Spin-3/2 Ising model on the pyrochlore lattice, with J₁, h and D

The infinite pyrochlore lattice has sites (0,0,0), (1,1,0), (1,0,1), (0,1,1), repeated with periods (2,2,0), (2,0,2) and (0,2,2), with metric R² = x² + y² + z². Each site has a doubled spin S = ±1 or ±3, and H = Σ J SᵢSⱼ + Σ D Sᵢ² − Σ h Sᵢ, counting each pair once, with couplings labelled by symmetry class.

class | R² | example | pairs per site
1 | 2 | (0,0,0) to (1,1,0) | 3

Bound the ground-state energy per site, E₀, for (J₁, h, D) = (4, 27, 6), (2, 2, 1), (3, 39, 4), (5, 89, 7), (3, 15, 4), (3, 12, 2) and (−3, 1, 1).

With spatial averages M = ⟨S⟩, Q = ⟨S²⟩ and C = ⟨SᵢSⱼ⟩, the energy per site is E = 3J₁C₁ − hM + DQ. An inequality that holds in every state of a small cluster can be averaged over all the cluster's symmetry images. That makes it a linear constraint on these moments in any configuration, periodic or not. Below, a, b, c, … are the values on a cluster's sites, in order, and brackets give the classes of their pairs. Each step adds a constraint that the last optimum violates, and minimizes E again. The steps were picked from a wider search, with the final certificate known.

For (4, 27, 6), E = −27M + 6Q + 12C₁. Term by term, E ≥ −183 at the moments (M, Q, C₁) = (3, 1, −9).
On the site a (0,0,0), ⟨(a−2)²⟩ = 4 − 4M + Q ≥ 1, as the sum is odd, so L₁ = 3 − 4M + Q ≥ 0. It was −8 at the last optimum; now linear programming gives E ≥ −135 at (3, 9, −9).
On (0,0,0), (1,1,0) [in class 1], (a+b−1)² ≥ 1 gives L₂ = −2M + Q + C₁ ≥ 0. It was −6; now E ≥ −63 at (3, 9, −3).
On the sites of L₂, (a+b−3)² ≥ 1 gives L₃ = 4 − 6M + Q + C₁ ≥ 0. It was −8; now E ≥ −57 at (1, 9, −7).
On the sites of L₂, −3a − 3b + ab ≥ −9 in all 4² states, so L₄ = 9 − 6M + C₁ ≥ 0. It was −4; now E ≥ −54 at (0, 9, −9).
On the equilateral triangle a (0,0,0), b (1,1,0), c (1,0,1) [all pairs in class 1], (a+b+c−2)² ≥ 1 gives L₅ = 1 − 4M + Q + 2C₁ ≥ 0. It was −8; now E ≥ −21/2 at (3/2, 5, 0).
On the sites of L₅, (a+b+c−4)² ≥ 1 gives L₆ = 5 − 8M + Q + 2C₁ ≥ 0. It was −2; now E ≥ −9 at (1, 1, 1).
The certificate is E + 9 = (21/4)L₅ + (3/4)L₆, in which no term is negative. From above, a search of periodic cells suggests S = +1 everywhere. Per cell SᵢSⱼ sums to 12 over 12 pairs, which matches the optimum, so E₀ = −9.
Relative to the ordering energy (a uniformly random configuration’s energy minus this one’s), 30 + 9 = 39, the gap went 446%, 323%, 138%, 123%, 115%, 3.8%, 0, and dropping one constraint reopens it to 90% (L₅) or 3.8% (L₆). For general couplings the multipliers are (2D − 3J₁)/2 on L₁, (6J₁ − h + 4D)/4 on L₅ and (h − 4D)/4 on L₆. Varying h alone, the proof holds for 24 ≤ h ≤ 48. Below 24 the structure is beaten by S = −1 where x − y + z ≡ 2 mod 4; otherwise S = +1 (4-site cell), with moments (1/2, 1, 0). Above 48 it is beaten by S = +3 where x + y + z ≡ 0 mod 4; otherwise S = +1 (4-site cell), with moments (3/2, 3, 2).

For (2, 2, 1), E = −2M + Q + 6C₁. With L₁ to L₆, E ≥ −43 at (−3, 5, −9).
On the sites of L₅, (a+b+c)² ≥ 1 gives L₇ = −1 + 3Q + 6C₁ ≥ 0. It was −40; now E ≥ −53/3 at (1/3, 9, −13/3).
On the regular tetrahedron a (0,0,0), b (1,1,0), c (1,0,1), d (0,1,1) [all pairs in class 1], ⟨(a+b+c+d−1)²⟩ = 1 − 8M + 4Q + 12C₁ ≥ 1, so L₈ = −2M + Q + 3C₁ ≥ 0. It was −14/3; now E ≥ −13 at (−2, 9, −13/3).
On the sites of L₈, ⟨(a+b+c+d+1)²⟩ = 1 + 8M + 4Q + 12C₁ ≥ 1, so L₉ = 2M + Q + 3C₁ ≥ 0. It was −8; now E ≥ −9 at (0, 9, −3).
The certificate is E + 9 = (3/2)L₈ + (1/2)L₉ + (9 − Q). Take S = −3 where z ≡ 0 mod 2; otherwise S = +3 (4-site cell). Per cell SᵢSⱼ sums to −36 over 12 pairs, which matches the optimum, so E₀ = −9.
Relative to the ordering energy, 5 + 9 = 14, the gap went 243%, 62%, 29%, 0, and dropping one constraint reopens it to 32% (L₈) or 29% (L₉). As M = −(1/4)L₈ + (1/4)L₉, any configuration within ε of E₀ has −(1/6)ε ≤ M ≤ (1/2)ε.

For (3, 39, 4), E = −39M + 4Q + 9C₁. With L₁ to L₉, E ≥ −31 at (2, 5, 3).
On the sites of L₈, ⟨(a+b+c+d−7)²⟩ = 49 − 56M + 4Q + 12C₁ ≥ 1, so L₁₀ = 12 − 14M + Q + 3C₁ ≥ 0. It was −2; now E ≥ −57/2 at (3/2, 3, 2).
The certificate is E + 57/2 = (1/8)L₁ + (21/8)L₆ + (5/4)L₁₀. Take S = +3 where x + y + z ≡ 0 mod 4; otherwise S = +1 (4-site cell). Per cell SᵢSⱼ sums to 24 over 12 pairs, which matches the optimum, so E₀ = −57/2.
Relative to the ordering energy, 20 + 57/2 = 97/2, the gap went 5.2%, 0, and dropping one constraint reopens it to 3.4% (L₆) or 5.2% (L₁₀). Dropping just L₁ costs nothing. For general couplings the multipliers are (h + 4D − 18J₁)/8 on L₁, (30J₁ − 3h + 12D)/8 on L₆ and (h − 6J₁ − 4D)/4 on L₁₀. Varying h alone, the proof holds for 38 ≤ h ≤ 46. Above 46 the structure is beaten by S = +3 where z ≡ 0 mod 2; otherwise S = +1 (4-site cell), with moments (2, 5, 11/3).

For (5, 89, 7), E = −89M + 7Q + 15C₁. With L₁ to L₁₀, E ≥ −363/4 at (9/4, 6, 9/2).
On the sites of L₈, ⟨(a+b+c+d−9)²⟩ = 81 − 72M + 4Q + 12C₁ ≥ 1, so L₁₁ = 20 − 18M + Q + 3C₁ ≥ 0. It was −1; now E ≥ −88 at (2, 5, 11/3).
The certificate is E + 88 = 2L₁ + (9/4)L₁₀ + (11/4)L₁₁. Take S = +3 where z ≡ 0 mod 2; otherwise S = +1 (4-site cell). Per cell SᵢSⱼ sums to 44 over 12 pairs, which matches the optimum, so E₀ = −88.
Relative to the ordering energy, 35 + 88 = 123, the gap went 2.2%, 0, and dropping one constraint reopens it to 1.6% (L₁), 1.8% (L₁₀) or 2.2% (L₁₁). As C₁ = 11/3 − (1/3)L₁ + (7/6)L₁₀ − (5/6)L₁₁, any configuration within ε of E₀ has 11/3 − (10/33)ε ≤ C₁ ≤ 11/3 + (14/27)ε.

For (3, 15, 4), E = −15M + 4Q + 9C₁. With L₁ to L₁₁, E ≥ −4 at (1, 5, −1).
On the sites of L₈, ⟨(a+b+c+d−3)²⟩ = 9 − 24M + 4Q + 12C₁ ≥ 1, so L₁₂ = 2 − 6M + Q + 3C₁ ≥ 0. It was −2; now E ≥ −7/2 at (1/2, 1, 0).
The certificate is E + 7/2 = (3/4)L₈ + (9/4)L₁₂ + (−1 + Q). Take S = −1 where x − y + z ≡ 2 mod 4; otherwise S = +1 (4-site cell). Per cell SᵢSⱼ sums to 0 over 12 pairs, which matches the optimum, so E₀ = −7/2.
Relative to the ordering energy, 20 + 7/2 = 47/2, the gap went 2.1%, 0, and dropping one constraint reopens it to 2.1% (L₈) or 2.1% (L₁₂). For general couplings the multipliers are (6J₁ − h)/4 on L₈, (h − 2J₁)/4 on L₁₂ and D − J₁ on (−1 + Q). Varying D alone, the proof holds for D ≥ 3. Below 3 the structure is beaten by S = −3 at (0,1,1); S = −1 at (1,0,1); otherwise S = +3, with periods (2,2,0), (2,0,2), (0,2,2) (4-site cell), with moments (1/2, 7, −2).

For (3, 12, 2), E = −12M + 2Q + 9C₁. With L₁ to L₁₂, E ≥ −12 at (1/2, 9, −8/3).
On the regular tetrahedron a (0,0,0), b (1,1,0), c (1,0,1), d (0,1,1), add these lines, whose means follow the arrows:
  −3(a + b + c + d) → −12M
  ab + ac + ad + bc + bd + cd → 6C₁
Over 4⁴ states the least sum is −18, so L₁₃ = 3 − 2M + C₁ ≥ 0. It was −2/3; now E ≥ −10 at (1/2, 7, −2).
The certificate is E + 10 = (3/2)L₈ + (1/2)L₁₂ + 3L₁₃. Take S = −3 at (0,1,1); S = −1 at (1,0,1); otherwise S = +3, with periods (2,2,0), (2,0,2), (0,2,2) (4-site cell). Per cell SᵢSⱼ sums to −24 over 12 pairs, which matches the optimum, so E₀ = −10.
Relative to the ordering energy, 10 + 10 = 20, the gap went 10%, 0, and dropping one constraint reopens it to 7.5% (L₈), 5.0% (L₁₂) or 10% (L₁₃). As M = 1/2 + (1/4)L₈ − (1/4)L₁₂, any configuration within ε of E₀ has 1/2 − (1/2)ε ≤ M ≤ 1/2 + (1/6)ε.

For (−3, 1, 1), E = −M + Q − 9C₁. With L₁ to L₁₃, E ≥ −81 at (1, 1, 9).
On the sites of L₂, (a−b+1)² ≥ 1 gives L₁₄ = Q − C₁ ≥ 0. It was −8; now E ≥ −75 at (3, 9, 9).
The certificate is E + 75 = L₁₄ + (3 − M) + 8(9 − C₁). Take S = +3 everywhere. Per cell SᵢSⱼ sums to 108 over 12 pairs, which matches the optimum, so E₀ = −75.
Relative to the ordering energy, 5 + 75 = 80, the gap went 7.5%, 0, and dropping one constraint reopens it to 7.5% (L₁₄). For general couplings the multipliers are D on L₁₄, h on (3 − M) and −3J₁ − D on (9 − C₁). Varying D alone, the proof holds for 0 ≤ D ≤ 9.

The searches whose results were kept took 0.2 s.